Moment hierarchy for a compass–Γ-type model on a bond-depleted square lattice, K = (1, 1, 1), Γ = 0.5

Spins 1/2 with Pauli matrices σ = (X, Y, Z) sit on an infinite square lattice with 1/4 of its bonds removed. Its 2D cell has four sites (A, B1, B2, C), and B2(−1,1) is B2 shifted by (−1,1) cells. Each cell's six bonds form three symmetry classes:
class 1, K₁ = 1: x-bond B1–C; y-bond B2–C (making three-site paths)
class 2, K₂ = 1: x-bond A–B2(−1,1); y-bond A–B1(1,0) (making three-site paths)
class 3, K₃ = 1: z-bonds A–B1, A–B2(0,1) (making three-site paths)
H = Σ K σᵞᵢσᵞⱼ + Γ Σ (σᵅᵢσᵝⱼ + σᵝᵢσᵅⱼ) counts each bond once, with Γ = 0.5. Here γ is the bond's own axis, and α and β are the other two. Bound the ground-state energy per site, e.

Bounds and proved ranges are rounded outwards (lower ends down, upper ends up). Gaps and percentages come from the printed numbers.

Let k₁, k₂, k₃ be the means of ⟨σᵞσᵞ⟩ over each class and g₁, g₂, g₃ those of ⟨σᵅσᵝ + σᵝσᵅ⟩ over each class. Then e = 0.5 k₁ + 0.5 k₂ + 0.5 k₃ + 0.25 g₁ + 0.25 g₂ + 0.25 g₃. A symmetry that permutes the bonds' axes permutes X, Y and Z with them, by a rotation that includes time reversal if the permutation is odd. One bond is diagonal in Bell states, with levels −1, −1, 0, 2. Term by term, e ≥ −(3/2) × 1 = −1.5000.

Any state bounds e from above. These repeat a unit along the given cell vectors, perhaps with commuting or disjoint gates on top, so that interval arithmetic can evaluate them on the infinite lattice.
optimized unit | repeated by | e ≤
four unentangled spins | (1,0) (0,1) | −1.0149
four spins with 6 commuting gates exp(−iθSᶻSᶻ), one a bond, in local axes | (1,0) (0,1) | −1.0412
one 16-site cluster | (3,−1) (1,1) | −1.0394
one 16-site cluster joined by two 4-site and one 3-site gate | (3,−1) (1,1) | −1.0451

The matrix ⟨P†Q⟩ over any list of operators is positive semidefinite in every state. A ground state averaged over symmetries keeps its energy, so entries can be equated under translations and 2 point operations, and many vanish or coincide by spin symmetries and time reversal. Optimizing over the remaining entries, or moments, is a semidefinite program, whose dual certificate is verified in interval arithmetic. Lists are centred on A, B1 and C, with 1 included, and reach is the sum of an operator's sites' distances from the centre, in bonds. For example, with A, B2(−1,1), B1(1,0), B1 as sites 0 to 3, the matrix's real part includes
P \ Q | X₀ | X₁ | Y₃ | iZ₀Y₂ | iZ₀Z₁
X₀ | 1 | k₂ | ⟨X₀Y₃⟩ | k₂ | ⟨Y₀Z₁⟩
X₁ | k₂ | 1 | ⟨X₁Y₃⟩ | 0 | ⟨Z₀Y₁⟩
Y₃ | ⟨X₀Y₃⟩ | ⟨X₁Y₃⟩ | 1 | 0 | 0
iZ₀Y₂ | k₂ | 0 | 0 | 1 | ⟨Z₁Y₂⟩
iZ₀Z₁ | ⟨Y₀Z₁⟩ | ⟨Z₀Y₁⟩ | 0 | ⟨Z₁Y₂⟩ | 1

rung | operators added (how many at each centre) | moments | e ≥ | relative gap to −1.0451 | seconds
1 | X, Y, Z to reach 1 (15+12+9); H's own bond strings to reach 1 (12+9+6) | 28 | −1.1372 | 8.8% | <0.1
2 | X, Y, Z to reach 2 (33+30+21); H's own bond strings to reach 3 (36+30+18) | 395 | −1.1372 | 8.8% | 0.1
3 | other Pauli strings on bonds to reach 1 (24+18+12) | 395 | −1.1039 | 5.6% | 0.2
4 | products of spins two steps apart to reach 2 (108+81+45) | 1365 | −1.0839 | 3.7% | 1
5 | three-spin products to reach 2 (162+81+27) | 1365 | −1.0741 | 2.8% | 2
6 | other Pauli strings on bonds to reach 3 (72+60+36); three-spin products to reach 4 (432+297+135) | 3494 | −1.0628 | 1.7% | 16
Three-spin products live on connected triples.

Starting from rung 5's −1.0741, each group of operators is either dropped or extended by one shell, and the extensions' gains were used to choose rung 6:
operators | e ≥ if dropped | next reach (how many) | moments | e ≥ if extended
X, Y, Z | −1.0741 | 3 (57+57+51) | 2271 | −1.0719
H's own bond strings | −1.0788 | 5 (60+63+54) | 2673 | −1.0692
other Pauli strings on bonds | −1.0741 | 3 (72+60+36) | 2214 | −1.0702
products of spins two steps apart | −1.0846 | not run | – | –
three-spin products | −1.0839 | 3 (378+270+135) | 2214 | −1.0635
Dropping products of spins two steps apart costs most, 0.0105 or 36% of that rung's gap. Of the extensions that were run, that of three-spin products gains most, 0.0106 or 37% of that rung's gap. Adding other Pauli strings on bonds gained 0.0333 at first, but none of that is lost by dropping them now.

Rung 6 raises the −1.5000 found by hand to −1.0628, with a separate certificate that isn't printed. So −1.0628 ≤ e ≤ −1.0451, which is 0.0302 to 0.0479 below the unentangled state's −1.0149. Diagonalizing 16 sites with periods (2,1) (2,−1) gives an uncertified −1.0476. Minimizing and maximizing a mean under rung 5 and e ≤ −1.0451 bounds it too.
symmetry-averaged mean | rung 6, uncertified | best trial state | proved range
k₁ | −0.561 | −0.503 | −0.685 to −0.352
k₂ | −0.335 | −0.306 | −0.564 to −0.091
k₃ | −0.519 | −0.497 | not run
g₁ | −0.394 | −0.469 | not run
g₂ | −0.597 | −0.643 | not run
g₃ | −0.430 | −0.457 | −0.713 to −0.132

At other values of Γ, rung 5 and a state with commuting gates, its repeating unit and angles chosen afresh for each row, give these bounds, beside some of the rung's uncertified means:
Γ | e ≥ | e ≤ | relative gap | g₁ | g₂ | g₃
−0.1 | −0.8757 | −0.7802 | 12% | 0.19 | 0.18 | 0.12
0.1 | −0.8772 | −0.7828 | 12% | −0.18 | −0.22 | −0.14
0.3 | −0.9557 | −0.8925 | 7.1% | −0.29 | −0.43 | −0.28
0.7 | −1.2243 | −1.2131 | 0.92% | −0.48 | −0.64 | −0.53
0.9 | −1.4024 | −1.4013 | 0.078% | −0.61 | −0.66 | −0.63
1.3 | −1.8200 | −1.8094 | 0.59% | −0.83 | −0.68 | −0.76